A particle in a polyiamond of 27 triangles

·· ·· ·· ·· ▼A ▲B ▼C ▲D ▼E ·· ·· ··
·· ·· ▲F ▼G ▲H ▼I ▲J ▼K ▲L ▼M ▲N ▼O
▼P ▲Q ▼R ·· ▼S ▲T ▼U ▲V ▼W ▲X ▼Y ··
·· ·· ·· ·· ·· ·· ·· ▼Z ·· ▼a ·· ··

These equilateral triangles of side 1 are joined along their common edges. Bound the lowest eigenvalue λ₁ of the continuum −∇² with hard walls. How much must be known about the higher levels?

Bounds are rounded outwards (lower ones down, upper ones up), and the tabulated levels μ are rounded down and Ritz values up. Gaps come from the printed bounds.

The area is 27√3/4, so Faber–Krahn gives λ₁ ≥ 1.554. Along the three lattice directions, chord lengths ℓ are at most (5, 4, 3) in I, J, K and L; (4, 4, 3) in U, V, W and X; (4, 3, 3) in B, C and D. Each chord costs at least π²/ℓ², |∇ψ|² is 2/3 of the three squared derivatives' sum, and no triangle, listed or not, has a smaller Σ1/ℓ² than the first, so λ₁ ≥ (2π²/3)(1/25 + 1/16 + 1/9) ≥ 1.405.

Crouzeix–Raviart functions are linear on each triangle and match only at edge midpoints. Their lowest level μ obeys μu = 16u − 4s, where s sums u over the other edges of an edge's two triangles. By Collatz–Wielandt, the largest s/u for any positive u on the 30 inner edges bounds μ from below:

edge | u | s | s/u ≤
AB | 28 | 37 + 60 = 97 | 3.465
BC | 37 | 28 + 60 + 40 = 128 | 3.460
BI | 60 | 28 + 37 + 59 + 85 = 209 | 3.484
CD | 40 | 37 + 32 + 71 = 140 | 3.500
DE | 32 | 40 + 71 = 111 | 3.469
DK | 71 | 40 + 32 + 93 + 83 = 248 | 3.493
FG | 10 | 4 + 29 = 33 | 3.300
FR | 4 | 10 + 2 = 12 | 3.000
GH | 29 | 10 + 59 + 32 = 101 | 3.483
HI | 59 | 60 + 29 + 32 + 85 = 206 | 3.492
HS | 32 | 29 + 59 + 24 = 112 | 3.500
IJ | 85 | 60 + 59 + 93 + 86 = 298 | 3.506
JK | 93 | 71 + 85 + 86 + 83 = 325 | 3.495
JU | 86 | 85 + 93 + 52 + 71 = 301 | 3.500
KL | 83 | 71 + 93 + 52 + 75 = 291 | 3.507
LM | 52 | 83 + 75 + 24 = 182 | 3.500
LW | 75 | 83 + 52 + 70 + 57 = 262 | 3.494
MN | 24 | 52 + 13 + 19 = 84 | 3.500
NO | 13 | 24 + 19 = 43 | 3.308
NY | 19 | 24 + 13 + 29 = 66 | 3.474
PQ | 1 | 2 | 2.000
QR | 2 | 4 + 1 = 5 | 2.500
ST | 24 | 32 + 52 = 84 | 3.500
TU | 52 | 86 + 24 + 71 = 181 | 3.481
UV | 71 | 86 + 52 + 70 + 41 = 249 | 3.508
VW | 70 | 75 + 71 + 41 + 57 = 244 | 3.486
VZ | 41 | 71 + 70 = 141 | 3.440
WX | 57 | 75 + 70 + 29 + 25 = 199 | 3.492
XY | 29 | 19 + 57 + 25 = 101 | 3.483
Xa | 25 | 57 + 29 = 86 | 3.440

So μ ≥ 16 − 4×249/71 = 140/71, from UV. Liu's bound 1/λ₁ ≤ 1/μ + (0.1893h)² allows for what such functions miss on triangles of side h. With h = 1 it gives λ₁ ≥ 1.841. From above, take a continuous piecewise linear ψ with these values on the lattice with h = 1/2, where dots lie on the wall:

                 ·   ·   ·   ·   ·   ·   ·
                   ·   4   8   8   4   ·
             ·   ·   ·  11  16  13   ·   ·   ·   ·   ·
           ·   1   4  11  18  20  15   9   5   2   ·
 ·   ·   ·   0   ·   7  15  19  19  15   9   4   ·
   ·   0   0   ·   ·   7  11  13  12   9   5   ·
     ·   ·   ·       ·   ·   ·   5   ·   3   ·
                               ·   ·   ·   ·
                                 ·       ·

With Σψ² = 3844 and Σψψ′ = 9589 over neighbouring pairs, λ₁ ≤ 32(11532 − 9589)/(11532 + 9589) ≤ 2.944. On finer meshes, the same two methods give:

h | edges | μ | lower | upper | gap/upper | time
1/2 | 141 | 2.358 | 2.309 | 2.936 | 21% | 8 ms
1/4 | 606 | 2.496 | 2.482 | 2.713 | 8.5% | 20 ms
1/8 | 2508 | 2.5528 | 2.549 | 2.639 | 3.4% | 40 ms
1/16 | 10200 | 2.576 | 2.575 | 2.612 | 1.4% | 0.4 s (also bounding λ₂ to λ₅)

The finest mesh also proves λ₂ ≥ ρ = 4.86. For a normalized trial state u of energy Λ < ρ and a field σ with div σ = −Λu, let η² = ∫|σ − ∇u|². Lehmann–Goerisch gives 1/λ₁ ≤ 1/Λ + ρη²/(Λ²(ρ − Λ)).

degree | triangles | η² | lower | upper Λ | gap/upper | time
2 | 108 | 0.067 | 2.50 | 2.64 | 5.3% | 10 ms
4 | 108 | 0.0174 | 2.566 | 2.6039 | 1.5% | 20 ms
2 | 236, graded | 0.0094 | 2.581 | 2.602 | 0.81% | 10 ms
4 | 364, graded | 8.2×10⁻⁵ | 2.59298 | 2.59316 | 0.0069% | 40 ms

Keep degree 4 without grading, whose lowest Ritz values are 2.604, 4.906, 7.223 and 8.066. With n states, ρ must bound level n + 1 and exceed the n-th of these.

n | source of ρ | ρ | λ₁ ≥ | gap/2.604
1 | two equal discs (Krahn–Szegő) | 3.10 | 2.49 | 4.4%
1 | h = 1/2 | 4.35 | 2.561 | 1.7%
1 | h = 1/4 | 4.70 | 2.565 | 1.5%
1 | h = 1/16 | 4.86 | 2.566 | 1.5%
2 | h = 1/16 | 7.17 | 2.576 | 1.1%
4 | h = 1/16 | 11.1 | 2.581 | 0.88%